O(4) quantum rotors on the simple orthorhombic lattice

Each site of the infinite simple orthorhombic lattice has a unit vector n with 4 components, whose squared angular momentum L² has levels l(l + 2). A site has 2 a-axis bonds, 2 b-axis bonds and 2 c-axis bonds.
H = ½ Σ L_i² − Σ_a-axis n_i·n_j − 2 Σ_b-axis n_i·n_j − ½ Σ_c-axis n_i·n_j.
Bound the ground-state energy per site, e.

Bounds are rounded outwards (lower ones down, upper ones up). Gaps come from the printed bounds.

Write the coupling as −(7/2)n·γn, where the matrix γ has 1/7 on a-axis bonds, 2/7 on b-axis bonds and 1/14 on c-axis bonds. Then −1 ≤ γ ≤ 1, and dropping L² gives e ≥ −7/2. Next give each bond the share |γ_ij| of its ends' kinetic energy. Its ground state is rotation invariant, and there it is |γ_ij| times the pendulum L² − 7 cos θ, with cos θ = n_i·n_j, which is tridiagonal on the zonal harmonics C_l, since cos θ C_l = ((l + 2)C_(l+1) + l C_(l−1))/(2l + 2). Its off-diagonal entries are negative, so putting any positive numbers in place of the C_l bounds it by the least ratio of a row's value to its C_l. Successive ratios C_l/C_(l−1) = 0.389, 0.233, 0.153, 0.125, 1, 1, … give at least −2.729. The shares add up to ½ per site, so e ≥ −1.365.

Completing a square gives L_i² ≥ div F_i − F_i² for any tangent field F_i. For a matrix B = b(γ), let F_i be the part of (Bn)_i tangent to the sphere, and s = n_i·(Bn)_i. Then L_i² ≥ 3(B_ii − s) + s² − (Bn)_i², and s² − 3s ≥ −9/4. What is left of H is a quadratic form in unit vectors, which its extreme eigenvalue bounds, so
e ≥ (3/2) tr b − 9/8 − ½ max(b² + 7γ),
with the trace taken per site and the maximum over −1 ≤ γ ≤ 1. Closed walks, with steps u = 1/7, v = 2/7 and w = 1/14, give tr γ² = 2u² + 2v² + 2w² = 3/14 and tr γ⁴ = 6u⁴ + 24u²v² + 24u²w² + 6v⁴ + 24v²w² + 6w⁴ = 261/2744, while tr γ = tr γ³ = 0.
b = 2.38 − 1.47γ has tr b = 2.38 and b² + 7γ = 5.6644 + 0.0028γ + 2.1609γ² ≤ 7.829, so e ≥ −1.470.
b = 2.66 − 1.5γ − 0.72γ² has tr b ≈ 2.50571 and b² + 7γ = 7.0756 − 0.98γ − 1.5804γ² + 2.16γ³ + 0.5184γ⁴ ≤ 7.194, so e ≥ −0.964.
b = 2.66 − 1.31γ − 0.64γ² − 0.42γ³ has tr b ≈ 2.52286 and b² + 7γ = 7.0756 + 0.0308γ − 1.6887γ² − 0.5576γ³ + 1.51γ⁴ + 0.5376γ⁵ + 0.1764γ⁶ ≤ 7.085, so e ≥ −0.884.
The spherical model's b = √(7 − 7γ) has tr b ≥ 2.5588 by Gauss quadrature, so e ≥ −0.787, which is the spin-wave energy less 9/8.

From above, independent rotors with |ψ|² = exp(κ cos θ) have ⟨cos θ⟩ = m(κ) = I₂(κ)/I₁(κ) and energy (3/8)κm − (7/2)m². At κ = 3.8, m = 0.6428 and e ≤ −0.530. If |ψ|² is the distribution of the directions of correlated Gaussian vectors, the bound is only −0.435.

The table collects the lower bounds, by the degree of b. Gaps to −0.530 are relative to the best trial state's |e|, 0.530.
method | e ≥ | gap | seconds
single bonds | −1.365 | 158% | –
degree 1 | −1.470 | 177% | 0.007
degree 2 | −0.964 | 82% | 0.008
degree 3 | −0.884 | 67% | 0.01
degree 5 | −0.812 | 53% | 0.02
degree 8 | −0.793 | 50% | 0.05
square root | −0.787 | 48% | 0.1
So −0.787 ≤ e ≤ −0.530. Second-order perturbation theory gives −(1 + 4 + 1/4)/12 ≈ −0.438, above a trial state. Spin waves give −7/2 + 3/2 × 2.559 ≈ 0.34, above a trial state.
The structure factor S(k) averages to n² = 1 over the zone. For k ≠ 0, reflection positivity caps each component's susceptibility at 1/ε, with ε = 7(1 − γ(k)), and its double commutator with H is 3/4. So S(k) ≤ ½√(12/ε), whose average is at most ½√12 × 0.436. The rest, at least 0.24, must sit at k = 0, which proves long-range order.

With N components, the coupling scaled as N(N − 1), and the better lower bound's gap relative to the size of the upper bound:
N | factor | e ≥ (bonds) | e ≥ (square root) | e ≤ | state | gap
2 | 1/6 | −0.243 | −0.187 | −0.109 | product | 72%
3 | 1/2 | −0.697 | −0.441 | −0.285 | product | 55%
5 | 5/3 | −2.25 | −1.23 | −0.84 | product | 46%
9 | 6 | −7.88 | −3.93 | −3.03 | Gaussian | 30%
16 | 20 | −25.94 | −12.30 | −10.65 | Gaussian | 15%
32 | 248/3 | −106.44 | −48.86 | −45.43 | Gaussian | 7.6%